Matching powers in a factorization for a five-term power-law potential in three dimensions

(a) A particle in three dimensions has H = −∇² + V with V = 4r⁴ − 6r³ + r²/4 − 13r/2 + 3/(2r) (ħ²/2m = 1). E₀ is its lowest energy. Choose the factorization so as to cancel as much of V as possible. Does it give E₀ exactly?
(b) As in (a), with V = 4r⁴ − 6r³ − 7r²/4 − 5r + 5/(2r).
(c) As in (a), with V = 4r⁴ − 6r³ − 23r²/4 − 2r + 9/(2r).

Bounds are rounded outwards (lower ones down, upper ones up). Gaps and percentages come from the rounded numbers as printed.

(a) The ground state has no node, so work among radial states. Here ∇²ψ = ψ″ + 2ψ′/r, with weight r².

For real W(r), integrating ‖ψ′ + Wψ‖² by parts gives H = A†A + U, with A = d/dr + W and U = V + div W − W², where div W = W′ + 2W/r (it is enough to treat ψ that vanish near r = 0). As A†A ≥ 0, E₀ ≥ inf U, and a number lies under U if the difference can be written with no negative term. Take W = ar² + br + k, and cancel the coefficients in U of
  r⁴: 4 − a² = 0, take a = 2
  r³: −2ab − 6 = −4b − 6 = 0, so b = −3/2
  r²: −2ak − b² + 1/4 = −4k − 2 = 0, so k = −1/2

With W = 2r² − 3r/2 − 1/2,
  div W = 8r − 9/2 − 1/r and W² = 4r⁴ − 6r³ + r²/4 + 3r/2 + 1/4
  U = 1/(2r) − 19/4
  r(U + 19/4) = 1/2 ≥ 0
so E₀ ≥ −19/4 = −4.75, though not with equality, as U isn't constant.

It pays to cancel less. For W = 31r²/16 − 21r/16 − 11/16,
  div W = 31r/4 − 63/16 − 11/(8r) and W² = 961r⁴/256 − 651r³/128 − 241r²/256 + 231r/128 + 121/256
  U = 63r⁴/256 − 117r³/128 + 305r²/256 − 71r/128 − 1129/256 + 1/(8r)
  r(U + 9985/2304) = 63r⁵/256 − 117r⁴/128 + 305r³/256 − 71r²/128 − 11r/144 + 1/8 = (r − 4/3)²[(r − 3/4)²(63r/256 + 57/512) + 373r/4096 + 63/8192] + r³/256 ≥ 0
so E₀ ≥ −9985/2304 > −4.334.

Upper bound. The mean energy of any trial state is at least E₀. The state ψ = e^(−a²r²/2) has ⟨rⁿ⁺²⟩/⟨rⁿ⟩ = (n + 3)/(2a²) and ⟨r⟩ = 2/(√π·a), and kinetic energy 3a²/2. So ⟨H⟩ = 3a²/2 + 15/a⁴ − 24/(√π·a³) + 3/(8a²) − 13/(√π·a) + 3a/√π, which has a minimum near a = 1.09, and a = 1 gives E₀ ≤ 3/2 + 15 − 24/√π + 3/8 − 13/√π + 3/√π = 135/8 − 34/√π < −2.307.

So −4.334 ≤ E₀ ≤ −2.307, a gap of 46% of the zero-point energy (4.38). Numerically (uncertified) E₀ ≈ −4.3005. On the same scale the lower bounds −4.750 and −4.334 miss it by 10% and 0.76%, and the upper by 46%.

(b) Take W = ar² + br + k, and cancel the coefficients in U of
  r⁴: 4 − a² = 0, take a = 2
  r³: −2ab − 6 = −4b − 6 = 0, so b = −3/2
  r²: −2ak − b² − 7/4 = −4k − 4 = 0, so k = −1

With W = 2r² − 3r/2 − 1,
  div W = 8r − 9/2 − 2/r and W² = 4r⁴ − 6r³ − 7r²/4 + 3r + 1
  U = 1/(2r) − 11/2
  r(U + 11/2) = 1/2 ≥ 0
so E₀ ≥ −11/2 = −5.5, though not with equality, as U isn't constant.

It pays to cancel less. For W = 79r²/40 − 7r/5 − 9/8,
  div W = 79r/10 − 21/5 − 9/(4r) and W² = 6241r⁴/1600 − 553r³/100 − 1987r²/800 + 63r/20 + 81/64
  U = 159r⁴/1600 − 47r³/100 + 587r²/800 − r/4 − 1749/320 + 1/(4r)
  r(U + 41/8) = 159r⁵/1600 − 47r⁴/100 + 587r³/800 − r²/4 − 109r/320 + 1/4 = (r − 5/3)²[(r − 1)²(159r/1600 + 147/2500) + 9r/2500 + 39/1250] + 3r⁴/2500 + 7r³/1200 ≥ 0
so E₀ ≥ −41/8 = −5.125.

Upper bound. Take ψ = φ = r⁷ e^(−6r), so that ψ′/φ = 7/r − 6. Averaging over the normalized φ², ⟨rⁿ⁺¹⟩/⟨rⁿ⟩ = (n + 17)/12, so ⟨1/r²⟩ = 3/5, ⟨1/r⟩ = 3/4, ⟨r⟩ = 17/12, ⟨r²⟩ = 17/8, ⟨r³⟩ = 323/96 and ⟨r⁴⟩ = 1615/288. Then
  kinetic = ⟨36 − 84/r + 49/r²⟩ = 36 − 63 + 147/5 = 12/5
  potential = ⟨4r⁴ − 6r³ − 7r²/4 − 5r + 5/(2r)⟩ = 1615/72 − 323/16 − 119/32 − 85/12 + 15/8 = −1925/288
and E₀ ≤ 12/5 − 1925/288 = −6169/1440 < −4.284.

So −5.125 ≤ E₀ ≤ −4.284, a gap of 18% of the zero-point energy (4.72). Numerically (uncertified) E₀ ≈ −5.0979. On the same scale the lower bounds −5.500 and −5.125 miss it by 8.5% and 0.57%, and the upper by 17%.

(c) Take W = ar² + br + k, and cancel the coefficients in U of
  r⁴: 4 − a² = 0, take a = 2
  r³: −2ab − 6 = −4b − 6 = 0, so b = −3/2
  r²: −2ak − b² − 23/4 = −4k − 8 = 0, so k = −2

With W = 2r² − 3r/2 − 2,
  div W = 8r − 9/2 − 4/r and W² = 4r⁴ − 6r³ − 23r²/4 + 6r + 4
  U = 1/(2r) − 17/2
  r(U + 17/2) = 1/2 ≥ 0
so E₀ ≥ −17/2 = −8.5, though not with equality, as U isn't constant.

It pays to cancel less. For W = 99r²/50 − 71r/50 − 21/10,
  div W = 198r/25 − 213/50 − 21/(5r) and W² = 9801r⁴/2500 − 7029r³/1250 − 15749r²/2500 + 1491r/250 + 441/100
  U = 199r⁴/2500 − 471r³/1250 + 687r²/1250 − 11r/250 − 867/100 + 3/(10r)
  r(U + 327/40) = 199r⁵/2500 − 471r⁴/1250 + 687r³/1250 − 11r²/250 − 99r/200 + 3/10 = (r − 3/2)²[(r − 4/3)²(199r/2500 + 557/7500) + 391r/30000 + 22/16875] + r²/375 + 23r/8000 ≥ 0
so E₀ ≥ −327/40 = −8.175.

Upper bound. Take ψ = φ = r¹⁴ e^(−10r), so that ψ′/φ = 14/r − 10. Averaging over the normalized φ², ⟨rⁿ⁺¹⟩/⟨rⁿ⟩ = (n + 31)/20, so ⟨1/r²⟩ = 40/87, ⟨1/r⟩ = 2/3, ⟨r⟩ = 31/20, ⟨r²⟩ = 62/25, ⟨r³⟩ = 1023/250 and ⟨r⁴⟩ = 17391/2500. Then
  kinetic = ⟨100 − 280/r + 196/r²⟩ = 100 − 560/3 + 7840/87 = 100/29
  potential = ⟨4r⁴ − 6r³ − 23r²/4 − 2r + 9/(2r)⟩ = 17391/625 − 3069/125 − 713/50 − 31/10 + 3 = −6929/625
and E₀ ≤ 100/29 − 6929/625 < −7.638.

So −8.175 ≤ E₀ ≤ −7.638, a gap of 10% of the zero-point energy (5.37). Numerically (uncertified) E₀ ≈ −8.1619. On the same scale the lower bounds −8.500 and −8.175 miss it by 6.3% and 0.24%, and the upper by 9.8%.